Ising model on the 1/5-depleted square lattice, with J₁, J₁′, J₂, J₂′, J₃ and h

The infinite 1/5-depleted square lattice consists of the integer points (x, y) with x + 2y not divisible by 5, with metric R² = x² + y². Each site has a spin σ = ±1, and H = Σ J σᵢσⱼ − Σ h σᵢ, counting each pair once, with couplings labelled by symmetry class.

class | R² | example | pairs per site
1 | 1 | (1,0) to (2,0) | 1
1′ | 1 | (0,1) to (1,1) | 1/2
2 | 2 | (1,0) to (0,1), ends share no class-1 neighbours | 1
2′ | 2 | (1,0) to (2,1), ends share 2 class-1 neighbours | 1/2
3 | 4 | (1,0) to (3,0), a site at its midpoint | 1

Bound the ground-state energy per site, E₀, for (J₁, J₁′, J₂, J₂′, J₃, h) = (3, −1, −1, 1, 2, 9), (3, 1, 1, 2, −3, 10), (2, 1, 1, 1, 2, 9), (4, 1, 2, 1, −1, 6), (3, 1, −1, 2, −1, 1) and (3, 1, 1, −1, 1, 10).

With spatial averages M = ⟨σ⟩ and C = ⟨σᵢσⱼ⟩, the energy per site is E = J₁C₁ + (1/2)J₁′C₁′ + J₂C₂ + (1/2)J₂′C₂′ + J₃C₃ − hM. An inequality that holds in every state of a small cluster can be averaged over all the cluster's symmetry images. That makes it a linear constraint on these moments in any configuration, periodic or not. Below, a, b, c, … are the values on a cluster's sites, in order, and brackets give the classes of their pairs. Each step adds a constraint that the last optimum violates, and minimizes E again. The steps were picked from a wider search, with the final certificate known.

For (3, −1, −1, 1, 2, 9), E = −9M + 3C₁ − (1/2)C₁′ − C₂ + (1/2)C₂′ + 2C₃. Term by term, E ≥ −16 at the moments (M, C₁, C₁′, C₂, C₂′, C₃) = (1, −1, 1, 1, −1, −1).
On the pair a (1,0), b (2,0) [in class 1], L₁ = ⟨(1−a)(1−b)⟩ = 1 − 2M + C₁ ≥ 0. It was −2 at the last optimum; now linear programming gives E ≥ −10 at (1, 1, 1, 1, −1, −1).
On (1,0), (3,0) [in class 3], L₂ = ⟨(1−a)(1−b)⟩ = 1 − 2M + C₃ ≥ 0. It was −2; now E ≥ −7 at (0, −1, 1, 1, −1, −1).
On the right triangle a (1,0), b (0,1), c (1,1) [ac in class 1; bc in 1′; ab in 2], ⟨(a−b+c)²⟩ = 3 + 2C₁ − 2C₁′ − 2C₂ ≥ 1, as the sum is odd, so L₃ = 1 + C₁ − C₁′ − C₂ ≥ 0. It was −2; now E ≥ −6 at (1, 1, 1, 1, −1, 1).
On (1,0), (2,1) [in class 2′], L₄ = ⟨(1−a)(1−b)⟩ = 1 − 2M + C₂′ ≥ 0. It was −2, but (0, −1, −1, 1, −1, −1) still reaches −6.
On (1,0), (2,0), (3,0) [ab in 1; bc in 1′; ac in 3], (a+b+c)² ≥ 1 gives L₅ = 1 + C₁ + C₁′ + C₃ ≥ 0. It was −2; now E ≥ −17/3 at (1/3, −1/3, −1/3, 1, −1/3, −1/3).
On the square a (1,0), b (2,0), c (1,1), d (2,1) [ab, ac, bd, cd in 1; ad, bc in 2′], ⟨(a+b+c+d−1)²⟩ = 5 − 8M + 8C₁ + 4C₂′ ≥ 1, so L₆ = 1 − 2M + 2C₁ + C₂′ ≥ 0. It was −2/3; now E ≥ −11/2 at (1/2, 0, 0, 1, 0, 0).
The certificate is E + 11/2 = 2L₁ + 2L₂ + (1/2)L₃ + (1/4)L₄ + (1/4)L₆ + (1/2)(1 − C₂), in which no term is negative. From above, a search of periodic cells suggests σ = −1 only at (0,−1), (−1,0), (1,0), (0,1), with periods (4,−2), (2,4) (16-site cell). Per cell 8 of 16, 4 of 8, 0 of 16, 4 of 8 and 8 of 16 pairs are antiparallel, which matches the optimum, so E₀ = −11/2.
Relative to the ordering energy (a uniformly random configuration’s energy minus this one’s), 11/2, the gap went 191%, 82%, 27%, 9.1%, 9.1%, 3.0%, 0, and dropping one constraint reopens it to 36% (L₁), 64% (L₂), 9.1% (L₃), 9.1% (L₄) or 3.0% (L₆). For general couplings the multipliers are (h − J₂′ − 2J₃)/2 on L₁, J₃ on L₂, −J₁′/2 on L₃, (J₂′ + h − 2J₁ − J₁′ − 2J₃)/4 on L₄, (2J₁ + J₁′ + J₂′ + 2J₃ − h)/4 on L₆ and (J₁′ − 2J₂)/2 on (1 − C₂). Varying h alone, the proof holds for 8 ≤ h ≤ 10. Above 10 the structure is beaten by σ = +1 everywhere, with moments (1, 1, 1, 1, 1, 1).

For (3, 1, 1, 2, −3, 10), E = −10M + 3C₁ + (1/2)C₁′ + C₂ + C₂′ − 3C₃. With L₁ to L₆, E ≥ −21/2 at (1, 1, −1, −1, 1, 1).
On (1,0), (0,1) [in class 2], L₇ = ⟨(1−a)(1−b)⟩ = 1 − 2M + C₂ ≥ 0. It was −2; now E ≥ −17/2 at (1, 1, −1, 1, 1, 1).
On (0,1), (1,1) [in class 1′], L₈ = ⟨(1−a)(1−b)⟩ = 1 − 2M + C₁′ ≥ 0. It was −2; now E ≥ −8 at (1/2, 0, 0, 0, 0, 1).
The certificate is E + 8 = (5/2)L₁ + (3/4)L₄ + (1/4)L₆ + L₇ + (1/2)L₈ + 3(1 − C₃). Take σ = −1 only at (0,−1), (0,1), (2,1), (0,3), with periods (4,−2), (2,4) (16-site cell). Per cell 8 of 16, 4 of 8, 8 of 16, 4 of 8 and 0 of 16 pairs are antiparallel, which matches the optimum, so E₀ = −8.
Relative to the ordering energy, 8, the gap went 31%, 6.3%, 0, and dropping one constraint reopens it to 16% (L₁), 19% (L₄), 6.3% (L₆), 19% (L₇) or 6.3% (L₈). As C₂′ = −L₁ + (1/2)L₄ + (1/2)L₆, any configuration within ε of E₀ has −(2/5)ε ≤ C₂′ ≤ 2ε.

For (2, 1, 1, 1, 2, 9), E = −9M + 2C₁ + (1/2)C₁′ + C₂ + (1/2)C₂′ + 2C₃. With L₁ to L₈, E ≥ −14/3 at (1/3, −1/3, −1/3, −1/3, 1/3, −1/3).
On a (1,0), b (0,1), c (1,1), d (2,1) [ac, cd in 1; bc in 1′; ab in 2; ad in 2′; bd in 3], ⟨(a+b+c+d−1)²⟩ = 5 − 8M + 4C₁ + 2C₁′ + 2C₂ + 2C₂′ + 2C₃ ≥ 1, so L₉ = 2 − 4M + 2C₁ + C₁′ + C₂ + C₂′ + C₃ ≥ 0. It was −2/3; now E ≥ −9/2 at (1/2, 0, 0, 0, 0, 0).
The certificate is E + 9/2 = L₁ + (7/4)L₂ + (1/4)L₆ + (3/4)L₇ + (1/4)L₈ + (1/4)L₉. Take σ = −1 only where 2x − y ≡ 4 mod 5 (4-site cell). Per cell 2 of 4, 1 of 2, 2 of 4, 1 of 2 and 2 of 4 pairs are antiparallel, which matches the optimum, so E₀ = −9/2.
Relative to the ordering energy, 9/2, the gap went 3.7%, 0, and dropping one constraint reopens it to 11% (L₁), 56% (L₂), 19% (L₇), 3.7% (L₈) or 3.7% (L₉). Dropping just L₆ costs nothing. For general couplings the multipliers are J₁ − J₂′ on L₁, (J₂′ + 2J₃ + h − 2J₁ − J₁′ − 2J₂)/4 on L₂, (3J₂′ + h − 2J₁ − J₁′ − 2J₂ − 2J₃)/4 on L₆, (2J₂ + J₂′ + h − 2J₁ − J₁′ − 2J₃)/4 on L₇, (J₁′ + J₂′ + h − 2J₁ − 2J₂ − 2J₃)/4 on L₈ and (2J₁ + J₁′ + 2J₂ − J₂′ + 2J₃ − h)/4 on L₉. Varying h alone, the proof holds for 8 ≤ h ≤ 10. Below 8 the structure is beaten by σ = −1 only where 2x − y ≡ 1, 4 mod 5 (4-site cell), with moments (0, −1, 1, −1, 1, −1).

For (4, 1, 2, 1, −1, 6), E = −6M + 4C₁ + (1/2)C₁′ + 2C₂ + (1/2)C₂′ − C₃. With L₁ to L₉, E ≥ −7 at (0, −1, −1, −1, 1, 1).
On the sites of L₃, (a+b+c)² ≥ 1 gives L₁₀ = 1 + C₁ + C₁′ + C₂ ≥ 0. It was −2; now E ≥ −6 at (0, −1, 1, −1, 1, 1).
On the sites of L₅, (a+b−c)² ≥ 1 gives L₁₁ = 1 + C₁ − C₁′ − C₃ ≥ 0. It was −2; now E ≥ −5 at (1/3, −1/3, −1/3, −1/3, 1/3, 1).
On (1,0), (0,1), (2,1) [ab in 2; ac in 2′; bc in 3], (a+b−c)² ≥ 1 gives L₁₂ = 1 + C₂ − C₂′ − C₃ ≥ 0. It was −2/3; now E ≥ −13/3 at (1/3, −1/3, −1/3, −1/3, 1/3, 1/3).
The certificate is E + 13/3 = (2/3)L₁ + (3/2)L₆ + (2/3)L₇ + (1/6)L₈ + (1/3)L₁₀ + L₁₂. Take σ = −1 only where 2x − y ≡ 1, 4, 8, 12 mod 15 (12-site cell). Per cell 8 of 12, 4 of 6, 8 of 12, 2 of 6 and 4 of 12 pairs are antiparallel, which matches the optimum, so E₀ = −13/3.
Relative to the ordering energy, 13/3, the gap went 62%, 38%, 15%, 0, and dropping one constraint reopens it to 3.8% (L₁), 23% (L₆), 3.8% (L₇), 3.8% (L₈) or 15% (L₁₂). Dropping just L₁₀ costs nothing. The simpler choice of σ = −1 only where 2x − y ≡ 1, 4 mod 5 (4-site cell) has moments (0, −1, 1, −1, 1, −1), so the certificate's nonzero term is L₈ = 2, and it lies (1/6)·2 = 1/3 above the lower bound.

For (3, 1, −1, 2, −1, 1), E = −M + 3C₁ + (1/2)C₁′ − C₂ + C₂′ − C₃. With L₁ to L₁₂, E ≥ −11/2 at (−1, −1, −1, 1, −1, 1).
On (1,0), (2,0), (1,1) [ab, ac in 1; bc in 2′], (a+b+c)² ≥ 1 gives L₁₃ = 1 + 2C₁ + C₂′ ≥ 0. It was −2; now E ≥ −9/2 at (0, −1, −1, 1, 1, 1).
The certificate is E + 9/2 = (1/2)L₆ + (1/2)L₁₃ + (1 + C₁) + (1/2)(1 + C₁′) + (1 − C₂) + (1 − C₃). Take σ = −1 only where x + y ≡ 0 mod 2 (8-site cell). Per cell 8 of 8, 4 of 4, 0 of 8, 0 of 4 and 0 of 8 pairs are antiparallel, which matches the optimum, so E₀ = −9/2.
Relative to the ordering energy, 9/2, the gap went 22%, 0, and dropping one constraint reopens it to 22% (L₁₃). Dropping just L₆ costs nothing. The simpler choice of σ = −1 only where 2x − y ≡ 4 mod 5 (4-site cell) has moments (1/2, 0, 0, 0, 0, 0), so the certificate's nonzero terms are L₁₃ = 1, 1 + C₁ = 1, 1 + C₁′ = 1, 1 − C₂ = 1 and 1 − C₃ = 1, and it lies (1/2)·1 + 1 + (1/2)·1 + 1 + 1 = 4 above the lower bound.

For (3, 1, 1, −1, 1, 10), E = −10M + 3C₁ + (1/2)C₁′ + C₂ − (1/2)C₂′ + C₃. With L₁ to L₁₃, E ≥ −17/3 at (1/3, −1/3, −1/3, −1/3, 1, −1/3).
On a (0,−1), b (−1,0), c (1,0), d (−1,1), e (0,1), f (1,1), add these lines, whose means follow the arrows:
  a − 2(b + c) − 3(d + e + f) → −12M
  2de + cf → 3C₁
  2ef + bd → 3C₁′
  be + ce → 2C₂
  2df → 2C₃
  bc − ae → 0, in a further class 3′, with R² = 4
  bf − ad → 0, in a further class 4, with R² = 5
  cd − af → 0, in a further class 4′, with R² = 5
Over 2⁶ states the least sum is −6, so L₁₄ = 6 − 12M + 3C₁ + 3C₁′ + 2C₂ + 2C₃ ≥ 0. It was −4/3; now E ≥ −11/2 at (1/2, 0, 0, 0, 1, 0).
The certificate is E + 11/2 = (21/8)L₁ + (3/4)L₂ + (3/4)L₇ + (1/8)L₈ + (1/8)L₁₄ + (1/2)(1 − C₂′). Take σ = −1 only where 3x + y ≡ 1, 9 mod 10 (8-site cell). Per cell 4 of 8, 2 of 4, 4 of 8, 0 of 4 and 4 of 8 pairs are antiparallel, which matches the optimum, so E₀ = −11/2.
Relative to the ordering energy, 11/2, the gap went 3.0%, 0, and dropping one constraint reopens it to 27% (L₁), 27% (L₂), 3.0% (L₇), 3.0% (L₈) or 3.0% (L₁₄). As C₁′ = −(3/4)L₁ − (1/2)L₂ − (1/2)L₇ + (1/4)L₈ + (1/4)L₁₄, any configuration within ε of E₀ has −(2/3)ε ≤ C₁′ ≤ 2ε.

The searches whose results were kept took 0.6 s.